An off-centre donor in a parabolic well and a perpendicular magnetic field

The confinement has ω_z = 2, and B = 3 lies along z. In effective atomic units and without spin, H = ½(p + A)² + 2(z − 2)² − 1/r, with A = (−1.5y, 1.5x, 0). Enclose E, the lowest level with L_z = m = −3, in the 3D continuum.

Bounds, including intermediate ones, are rounded outwards (lower ones down, upper ones up). Gaps and percentages come from the printed numbers.

In this sector H = H₀ − 1/r with H₀ = ½p² + 1.125ρ² + 2z² − 8z + 3.5, where ρ² = x² + y². Its transverse frequency is 1.5. Its spectrum in the sector starts at E₀ = 4·1.5 + 0.5·2 − 4.5 = 2.5.

Dropping the harmonic terms leaves the Coulomb level n = 4, so E ≥ −1/32 − 4.5. By the diamagnetic inequality, 0.235(p + A)² − 1/r ≥ −0.5/0.47. The rest of H is at least 1.5230, so E ≥ 0.4591. The tangent 1.125ρ² ≥ 4.4237 − 4.34875/ρ² turns |m| = 3 into 0.55 and n into 1.55, so dropping the well in z, E ≥ −0.2845. Giving 0.046p² to the attraction puts its level n = 4 at −0.03125/0.092. Then H₀ − 0.046p² starts at 7·√0.908 − 4.5 ≥ 2.1702. Together, E ≥ 1.8305. From above, the trial function r³ e^(−λr) with nℓ = 4f has ⟨H⟩ = 0.5λ² − 0.25λ + 3.5 + 27.5/λ², and λ = 2.8 gives E ≤ 10.2277.

To prove E ≥ ε, show that H − ε has no negative eigenvalue. For a share t of the kinetic energy, write H − ε = [t(p² + λ²)/2 − 1/r] + W. The bracket is diagonal in the Sturmians, which are Coulomb functions with the common exponent λ and ⟨1/r⟩ = 1. Its entries are tλn − 1, with n = radial nodes + ℓ + 1, so only the first few are negative. If W ≥ 0, then W ≥ WP(PWP)⁻¹PW for any projector P (Aronszajn), and with P on a few Sturmians that leaves a finite matrix. For one function φ, with w = ⟨s, Wφ⟩ on each Sturmian s, the determinant changes sign, so that one negative eigenvalue is lifted, if ⟨φ, Wφ⟩ + Σw²/(tλn − 1) < 0. Sturmians left out of a table have w = 0.

Take t = 0.071, λ = 3 and ε = 1.92. Then H₀ − 0.0355p² starts at 7·√0.929 − 4.5 ≥ 2.2469. That is at least ε + tλ²/2 = 2.2395, so W ≥ 0. For the single Sturmian φ with nℓ = 4f,
  Wφ = [11.148/r − 2.92 + 1.125ρ² + 2z² − 8z]φ.
The table has each operator's element between s and φ at λ = 1. By scaling, w is their sum with the weights −2.92/3 ≈ −0.97333, 1.125/3³ ≈ 0.041667, 2/3³ ≈ 0.074074 and −8/3² ≈ −0.88889, plus 11.148 for s = φ.
s (nℓ) | overlap | ρ² | z² | z | w | tλn − 1 | w²/(tλn − 1)
4f | 4 | 80 | 10 | 0 | 11.33 | −0.148 | −867.4
5f | −√2 | −60√2 | −15√2/2 | 0 | −2.945 | 0.065 | 133.4
5g | 0 | 0 | 0 | 5√2 | −6.285 | 0.065 | 607.7
6f | 0 | 40 | 5 | 0 | 2.037 | 0.278 | 14.93
6g | 0 | 0 | 0 | −√5 | 1.988 | 0.278 | 14.22
6h | 0 | −8√5 | 8√5 | 0 | 0.5797 | 0.278 | 1.209
7f | 0 | −4√30/3 | −√30/6 | 0 | −0.3719 | 0.491 | 0.2817
7h | 0 | 4√15/3 | −4√15/3 | 0 | −0.1673 | 0.491 | 0.057
The last column and ⟨φ, Wφ⟩ = 11.33 add up to −84 < 0. That lifts the bracket's only negative entry, so E ≥ 1.92.

Now P takes all Sturmians with n ≤ N. The upper bound is Rayleigh–Ritz's in the same shells, with its own λ, and both are checked in interval arithmetic.
N | functions | λ | t | lower | upper | gap/binding | seconds, given λ
4 | 1 | 3 | 0.071 | 1.92 | 10.3 | 21 | 0.02
5 | 3 | 3.5 | 0.052 | 1.99 | 6.3 | 11 | 0.03
6 | 6 | 3.5 | 0.0464 | 2.05 | 4.3 | 5.6 | 0.01
8 | 15 | 4 | 0.0358 | 2.087 | 2.58 | 1.2 | 0.02
10 | 28 | 4 | 0.0351 | 2.0952 | 2.181 | 0.21 | 0.02
13 | 55 | 4 | 0.03492 | 2.09733 | 2.1015 | 0.010 | 0.04
17 | 105 | 5 | 0.02512 | 2.097473 | 2.097559 | 2.1e-4 | 0.07
23 | 210 | 5 | 0.02512 | 2.0975081 | 2.09751192 | 9.5e-6 | 0.3
31 | 406 | 8 | 0.011 | 2.09751186581 | 2.09751186621 | 9.9e-10 | 0.5
The binding energy obeys 0.40248813379 ≤ E₀ − E ≤ 0.40248813419, and relative gaps use its lower end. The earlier lower bounds fall short of the best upper one by 1650% (free atom), 407% (diamagnetic inequality), 592% (tangent), 66% (shared kinetic energy) and 44% (one-function projection).

Keeping only the lowest angular momenta, at N = 17 and the same λ, with t searched afresh:
max ℓ | its weight in ψ at N = 31 (uncertified) | lower | upper
3 | 0.0671 | 1.84 | 9.9
4 | 0.2130 | 1.95 | 6.0
5 | 0.2943 | 2.01 | 4.0
6 | 0.2377 | 2.067 | 2.92
7 | 0.1263 | 2.088 | 2.41

The best Ritz function's moments (uncertified), with the first trial's in brackets, are ⟨1/r⟩ ≈ 0.405 (0.700), ⟨ρ²⟩ ≈ 2.63 (2.55), ⟨z²⟩ ≈ 4.12 (0.319) and ⟨z⟩ ≈ 1.97 (0).

Varying B:
B | E₀ | binding at least | at most
1.05 | 1.525 | 0.30842 | 0.30843
2.1 | 2.05 | 0.37196 | 0.37197
3 | 2.5 | 0.40248 | 0.40249
4.2 | 3.1 | 0.42890 | 0.42891

The sector's lowest level of H + gz is concave in g, and its slope is the mean ⟨z⟩. So the chords between lower bounds at ±g and E ≤ 2.09751186621 enclose that mean.
g | lower at g | lower at −g | mean ≥ | ≤
2 | 5.52648014269 | −2.34495431500 | 1.71 | 2.23
0.2 | 2.48600822356 | 1.69887581271 | 1.942 | 1.994
0.02 | 2.13681778857 | 2.05810454565 | 1.9652 | 1.9704